27 particles with the Riesz repulsion 1/r⁶ in a periodic 3D cell

27 identical classical particles lie in a periodic cell of volume 27, which is the primitive cell of an fcc lattice. They and their images interact by v(r) = 1/r⁶. Enclose e₀, the least value of the energy per particle e.

Bounds, including the one on the difference from the infinite crystal, are rounded outwards (lower ones down, upper ones up). Gaps come from the printed bounds.

The edges are 3.367, 3.367, 3.367, and the wave exp(2πik·x) with indices (n₁ n₂ n₃) has k² = q/22.679, where q = 3n₁² + 3n₂² + 3n₃² − 2n₁n₂ − 2n₁n₃ − 2n₂n₃. Take Ewald's split v = s + w with s = ∫ exp(−τr²) τ² dτ/Γ(3) over τ > π, and let a hat denote the Fourier transform. Then e = b + ½ Σ s(r) + ½ Σ m ŵ(k). The first sum is over a particle's partners and images, averaged over particles, and the second over k ≠ 0, with m = |Σ exp(2πik·x)|²/729. The constant is b = [ŵ(0) − w(0)]/2 = 2.5839. Both sums are nonnegative, so e₀ ≥ 2.58.

A Bravais lattice fits if its reciprocal basis has integer indices with determinant ±27. The best found are:
basis | q | first three r (partners) | ½ Σ s | ½ Σ m ŵ | e, at most
(2 0 3) (1 3 3) (3 0 0) | 27, 27, 27 | 1.122 (12), 1.587 (6), 1.944 (24) | 0.736 | 0.294 | 3.614
(1 0 3) (0 3 0) (3 0 0) | 24, 27, 27 | 0.99 (2), 1.122 (6), 1.183 (2) | 0.892 | 0.322 | 3.798
(1 0 3) (1 3 3) (3 2 0) | 24, 27, 27 | 0.99 (2), 1.066 (2), 1.122 (2) | 0.9094 | 0.3233 | 3.817
(1 0 3) (3 3 3) (2 −1 −1) | 24, 27, 24 | 0.99 (2), 1.043 (2), 1.109 (2) | 0.987 | 0.346 | 3.917
None of 304 numerical descents beats the first.

Following Delsarte and Yudin, move a function g(x) = Σ g_k cos(2πk·x)/27 from the first sum to the second. Both stay nonnegative if g lies below s summed over images and g_k ≥ −ŵ(k), and the bound rises by [g₀ − g(0)]/2. Linear programs find g, and Taylor bounds on boxes prove the inequality. Gaps are relative to the 1.03 between b and the upper bound. Unused waves have g_k = 0, so their ½ Σ m ŵ is dropped, which is listed for the best trial on the same scale. The relaxed (dual) optimum can give an unused wave an impossible m ≤ −0.002, and the first with k² < 5.5 is named.
q up to | waves | lower bound | gap | dropped | violated | seconds
8 | 26 | 2.748 | 84% | 29% | m(2 2 1) = −0.063 | 0.3
16 | 64 | 3.130 | 47% | 29% | m(3 2 2) = −0.010 | 0.4
27 | 168 | 3.445 | 16% | 4.3% | m(4 3 1) = −0.099 | 0.5
52 | 410 | 3.576 | 3.7% | under 0.1% | m(5 4 3) = −0.088 | 2.1
83 | 820 | 3.596 | 1.7% | under 0.1% | m(7 5 2) = −0.059 | 5.8
108 | 1242 | 3.596 | 1.7% | under 0.1% | m(7 5 2) = −0.063 | 9.8
So 3.596 ≤ e₀ ≤ 3.614.

Some waves of the best certificate, with m averaged over those related by symmetry (uncertified; 0 means zero within the solvers' tolerance):
indices | number | q | k | ŵ | ŵ + g_k | m, relaxed | m, trial
(1 1 1) | 8 | 3 | 0.364 | 4.70 | 7.28 | 0 | 0
(1 1 0) | 6 | 4 | 0.420 | 3.78 | 5.92 | 0 | 0
(2 1 1) | 12 | 8 | 0.594 | 1.69 | 2.65 | 0 | 0
(2 2 1) | 24 | 11 | 0.696 | 0.961 | 1.40 | 0 | 0
(2 2 2) | 8 | 12 | 0.727 | 0.801 | 1.12 | 0 | 0
(2 2 0) | 6 | 16 | 0.840 | 0.395 | 0.426 | 0 | 0
(3 2 2) | 24 | 19 | 0.915 | 0.236 | 0.175 | 0 | 0
(3 2 1) | 24 | 20 | 0.939 | 0.199 | 0.121 | 0 | 0
(3 3 2) | 24 | 24 | 1.029 | 0.102 | 0 | 0.0078 | 0
(3 3 1) | 24 | 27 | 1.091 | 0.0624 | 0 | 0.18 | 0.25
(3 3 3) | 8 | 27 | 1.091 | 0.0624 | 0 | 0.30 | 0.25
(4 2 2) | 12 | 32 | 1.188 | 0.0278 | 0 | 0.25 | 0
(4 3 2) | 48 | 35 | 1.242 | 0.0172 | 0 | 0.037 | 0
(3 3 0) | 6 | 36 | 1.260 | 0.0147 | 0 | 0.11 | 0
(4 3 3) | 24 | 36 | 1.260 | 0.0147 | 0 | 0.071 | 0.25
Over all waves, and from unrounded values, the trial's ½ Σ (ŵ + g_k) m is under 1% of the gap, and its pairs' s − g is the rest.

The infinite fcc crystal has e = 3.6135. The trial matches that, and nothing in this cell is more than 0.018 lower.